Where are the electrons of Np⁷⁺?

The neptunium ion Np⁷⁺ has 86 electrons and a fixed nucleus, with H = Σᵢ(−½∇ᵢ² − 93/rᵢ) + W (continuum, nonrelativistic, atomic units), where W sums 1/rᵢⱼ over 3655 pairs. Let n count the electrons within R of the nucleus. Bound ⟨n⟩ in an exact ground state, of energy E, for R = 0.022, 0.073, 0.19, 0.54 and 2.2 bohr.

Bounds are rounded outwards (lower ones down, upper ones up). The gap and percentages come from the printed numbers.

The Hartree–Fock determinant [Xe] 4f¹⁴ 5d¹⁰ 6s² 6p⁶ ¹S gives E ≤ −26320. So for any number t, a lower bound L on H + tn gives, in the ground state, t⟨n⟩ ≥ L − E ≥ L + 26320. Smearing the 86 electrons to Gaussians of width s lowers their repulsion, and their difference from a screening charge (charges q shaped like exp(−r²/a²)) has a positive Coulomb energy. Dropping that square gives Onsager's inequality W ≥ Σᵢu(rᵢ) − D, with u(r) = maxₛ[Σq erf(r/√(a² + s²))/r − 1/(√(2π)s)] and D = ΣΣqq′/√(π(a² + a′²)). That leaves independent electrons, whose lowest levels we add up. At t = 0, (q, a) = (3.6, 0.022), (14.7, 0.082), (36.2, 0.25), (30.6, 0.75) gives D ≤ 9866.50 (the unrounded sum of self-energies near 235, 1051, 2091, 498 and cross terms near 703, 586, 166, 2282, 673, 1581). At a few radii, with one term for each Gaussian and the smeared electron's self-energy last, adding the terms as rounded:

r | best s | u(r) | screened charge 93 − ru
0.01 | 0.012 | 154 + 199 + 163 + 46 − 33 = 529 | 87.7
0.03 | 0.017 | 105 + 190 + 162 + 46 − 23 = 480 | 78.6
0.1 | 0.035 | 36.0 + 130.4 + 153.7 + 45.7 − 11.4 = 354.4 | 57.6
0.3 | 0.083 | 12.0 + 49.0 + 107.7 + 43.5 − 4.8 = 207.4 | 30.8
1 | 0.30 | 3.60 + 14.70 + 36.19 + 28.15 − 1.33 = 81.31 | 11.7
3 | 1.2 | 1.20 + 4.90 + 12.06 + 10.17 − 0.33 = 28.00 | 9.0

Lower bounds on the filled levels of −½∇² − 93/r + u are 1s² −3810.90, 2s² −671.18, 2p⁶ −651.76, 3s² −174.44, 3p⁶ −164.44, 3d¹⁰ −145.29, 4s² −47.89, 4p⁶ −43.15, 4d¹⁰ −34.19, 4f¹⁴ −21.69, 5s² −13.56, 5p⁶ −11.65, 5d¹⁰ −8.25, 6s² −4.85, 5f⁶ −4.24, so E ≥ −16878.04 − 9866.50 ≥ −26745. That gap, 425 or 1.6% of the upper bound's size, gets divided by t, so t can't be small, while a large t distorts the atom.

The term tn is a barrier of radius R for t > 0, which bounds the count from below, and a well for t < 0, which bounds it from above. The screening is refitted each time. The table has the best t tried from a round series, and, if that gives information, a smaller and a larger one.

R | t | L | count
0.022 | 1000 | −24802 | ≥ 1.5
0.022 | 2000 | −23089 | ≥ 1.6
0.022 | 5000 | −19757 | ≥ 1.3
0.022 | −700 | −28254 | ≤ 2.8
0.022 | −1500 | −30156 | ≤ 2.6
0.022 | −3000 | −34423 | ≤ 2.8
0.073 | 150 | −25302 | ≥ 6.7
0.073 | 300 | −23978 | ≥ 7.8
0.073 | 700 | −21155 | ≥ 7.3
0.073 | −150 | −28320 | ≤ 13.4
0.073 | −300 | −30044 | ≤ 12.5
0.073 | −700 | −35510 | ≤ 13.2
0.19 | 70 | −24877 | ≥ 20.6
0.19 | 150 | −22997 | ≥ 22.1
0.19 | 300 | −20527 | ≥ 19.3
0.19 | −50 | −28205 | ≤ 37.7
0.19 | −100 | −29804 | ≤ 34.9
0.19 | −200 | −33466 | ≤ 35.8
0.54 | 20 | −25570 | ≥ 37.5
0.54 | 50 | −24041 | ≥ 45.5
0.54 | 100 | −22185 | ≥ 41.3
0.54 | −20 | −27989 | ≤ 83.5
0.54 | −50 | −30074 | ≤ 75.1
0.54 | −100 | −34107 | ≤ 77.9
2.2 | 20 | −25230 | ≥ 54.5
2.2 | 50 | −23403 | ≥ 58.3
2.2 | 100 | −21022 | ≥ 52.9
2.2 | −700 | −86943 | ≤ 86.7 (no information)

For the barrier of height 50 and radius 0.54, (q, a) = (3.2, 0.021), (12.7, 0.074), (20, 0.19), (48.6, 0.76) gives D ≤ 8066.30 and, per electron, the lower bounds 1s² −3801.17, 2s² −660.22, 2p⁶ −641.00, 3s² −159.61, 3p⁶ −150.10, 3d¹⁰ −132.04, 4s² −26.37, 4p⁶ −22.49, 4d¹⁰ −15.71, 5s² −13.71, 5p⁶ −11.50, 4f¹⁴ −8.17, 5d¹⁰ −7.18, 6s² −5.19, 6p⁶ −4.55, so H + tn ≥ −15974.06 − 8066.30 ≥ −24041. Hence ⟨n⟩ ≥ (−24041 + 26320)/50 ≥ 45.5. Keeping the screening of t = 0 would give only 37.4.

For the well of depth 50 and radius 0.54, (q, a) = (2.6, 0.019), (10, 0.062), (16.1, 0.15), (56.8, 0.36) gives D ≤ 11796.73 and, per electron, the lower bounds 1s² −3825.31, 2s² −687.57, 2p⁶ −667.61, 3s² −194.79, 3p⁶ −184.54, 3d¹⁰ −164.70, 4s² −73.34, 4p⁶ −68.44, 4d¹⁰ −59.07, 4f¹⁴ −45.94, 5s² −17.11, 5p⁶ −14.86, 5d¹⁰ −11.05, 5g⁸ −9.61, so H + tn ≥ −18277.18 − 11796.73 ≥ −30074. Hence ⟨n⟩ ≤ (−30074 + 26320)/(−50) ≤ 75.1. Keeping the screening of t = 0 would give only 78.7.

Taking the best rows, and that the count lies between 0 and 86:

R | subshells with ⟨r⟩ < R | determinant's count | certified count | enclosed charge 93 − ⟨n⟩
0.022 | 1s | 2.1 | 1.6 to 2.6 | 90.4 to 91.4
0.073 | 1s 2s 2p | 10.0 | 7.8 to 12.5 | 80.5 to 85.2
0.19 | 1s 2s 2p 3s 3p 3d | 27.7 | 22.1 to 34.9 | 58.1 to 70.9
0.54 | 1s 2s 2p 3s 3p 3d 4s 4p 4d 4f | 59.9 | 45.5 to 75.1 | 17.9 to 47.5
2.2 | 1s 2s 2p 3s 3p 3d 4s 4p 4d 4f 5s 5p 5d 6s 6p | 85.1 | 58.3 to 86.0 | 7.0 to 34.7

The intervals span 48%, 47%, 46%, 49% and 33% of the determinant's counts. On average at most 27.7 electrons lie beyond 2.2 bohr.